Closed-form bounds for a 16-site piece of the square lattice in the Hubbard model

The sites, with one orbital each, lie on a square grid:

     1   2
 3   4   5   6
 7   8   9  10  11
        12      13
        14  15  16

The 20 nearest-neighbour bonds are 1–2, 3–4–5–6, 7–8–9–10–11, 14–15–16, 1–4, 2–5, 3–7, 4–8, 5–9, 6–10, 9–12, 11–13, 12–14 and 13–16. The Hamiltonian is H = −t Σ hᵢⱼ + U Σ nᵢ↑nᵢ↓, where hᵢⱼ = Σσ (c†ᵢσ cⱼσ + h.c.) hops along a bond. Here t = 1 and U = 8, so energies are in units of t.

We bracket E₀, the lowest energy of this finite lattice model with 16 electrons, from the bond graph and its spectrum. Working figures are rounded, while bounds come from interval arithmetic.

Bounds are rounded outwards (lower ones down, upper ones up), and working figures to the nearest. Gaps and percentages come from the printed bounds.

The graph is bipartite, with the eight sites 1, 3, 5, 8, 10, 12, 13 and 15 on one sublattice and eight on the other, so by Lieb's theorem the ground state has spin 0. Its adjacency matrix A has two zero eigenvalues, and the others are ±x, where y = x² solves y⁷ − 20y⁶ + 147y⁵ − 518y⁴ + 925y³ − 784y² + 248y − 24 = 0. So x = 2.9279, 2.0067, 1.6613, 1.4595, 1.4142, 0.5773 and 0.4212. Dropping the repulsion gives E₀ ≥ −2Σx ≥ −20.937.

Langer and Mattis's bound splits H − 32 by spin, into two copies of Tσ + 2Σsᵢ(nᵢσ − ½), where Tσ is one spin's hopping and sᵢ = 2nᵢ,−σ − 1 = ±1 is conserved. With s the diagonal matrix of those signs, each is at least −½tr√(A² + 4 − 2(As + sA)). Changing sign on one sublattice reverses only the last term, so by concavity it can be dropped:
E₀ ≥ 32 − tr√(A² + 4) ≈ 32 − 2(3.5458 + 2.8332 + 2.6000 + 2.4759 + 2.4495 + 2.0817 + 2.0439) − 2×2 = −8.0600, and the certified bound is E₀ ≥ −8.060.

Counting closed walks avoids the eigenvalues. From tr A² = 40, Jensen's inequality gives E₀ ≥ 32 − 16√(5/2 + 4) ≥ −8.793. The graph has 20 bonds, 35 two-bond paths, 64 three-bond paths, 14 three-armed stars, four 4-cycles, 19 tailed 4-cycles and three 6-cycles, so tr A⁴ = 2×20 + 4×35 + 8×4 = 212 and tr A⁶ = 2×20 + 12×35 + 6×64 + 12×14 + 48×4 + 12×19 + 12×3 = 1468. The Gauss rule with these moments of y = x² has nodes at the roots of 16y² − 134y + 123, 1.0494 and 7.3256, with weights 12.3020 and 3.6980. It can only overestimate √(y + 4), whose fourth derivative is negative, so E₀ ≥ −8.089, which recovers 96% of the 0.733 that Jensen lost.

For upper bounds, let the two spins fill the negative levels of −A with opposite staggered potentials ±Δ. At Δ = 3.7, with ω = √(x² + Δ²), each eigenvalue ±x contributes −x²/ω to the hopping energy and Δ/ω to the total staggered moment.

x | eigenvalues | ω | x²/ω | Δ/ω
2.9279 | 2 | 4.7183 | 1.8169 | 0.7842
2.0067 | 2 | 4.2091 | 0.9567 | 0.8790
1.6613 | 2 | 4.0558 | 0.6805 | 0.9123
1.4595 | 2 | 3.9775 | 0.5355 | 0.9302
1.4142 | 2 | 3.9611 | 0.5049 | 0.9341
0.5773 | 2 | 3.7448 | 0.0890 | 0.9880
0.4212 | 2 | 3.7239 | 0.0476 | 0.9936
0.0000 | 2 | 3.7000 | 0.0000 | 1.0000

The hopping energy is −9.2622, and the moment per site is m = 0.92768. Each site's double occupancy is (1 − mᵢ²)/4, and uneven moments only lower the total, so this spin-density wave's repulsion is at most 32(1 − m²) ≈ 4.4611, and E₀ ≤ −4.801. A self-consistent unrestricted determinant reaches −4.812, with |n↑ − n↓| = 0.94 (1, 2, 3, 6, 7, 11, 12, 13, 14, 15, 16), 0.92 (8), 0.91 (10) and 0.89 (4, 5, 9) on the sites in brackets.

A product of singlets puts the two-electron ground state on 1–2, 3–7, 4–8, 5–6, 9–12, 10–11, 13–16 and 14–15 (4 − √20 = −0.47214 each). The other 12 bonds average to zero, so E₀ ≤ −3.777.

With the unrestricted determinant, −8.060 ≤ E₀ ≤ −4.812, a gap of 67% of that state's binding energy from separate sites. The ground state is also a trial state at any other U′, with energy E₀ + (U′ − 8)D, where D = Σ⟨nᵢ↑nᵢ↓⟩. Langer and Mattis's bound is −13.572 at U′ = 3 and −2.883 at U′ = 27, so (−2.883 + 4.812)/19 ≤ D ≤ (−4.812 + 13.572)/5. The mean double occupancy D/16 therefore lies between 0.006 and 0.110.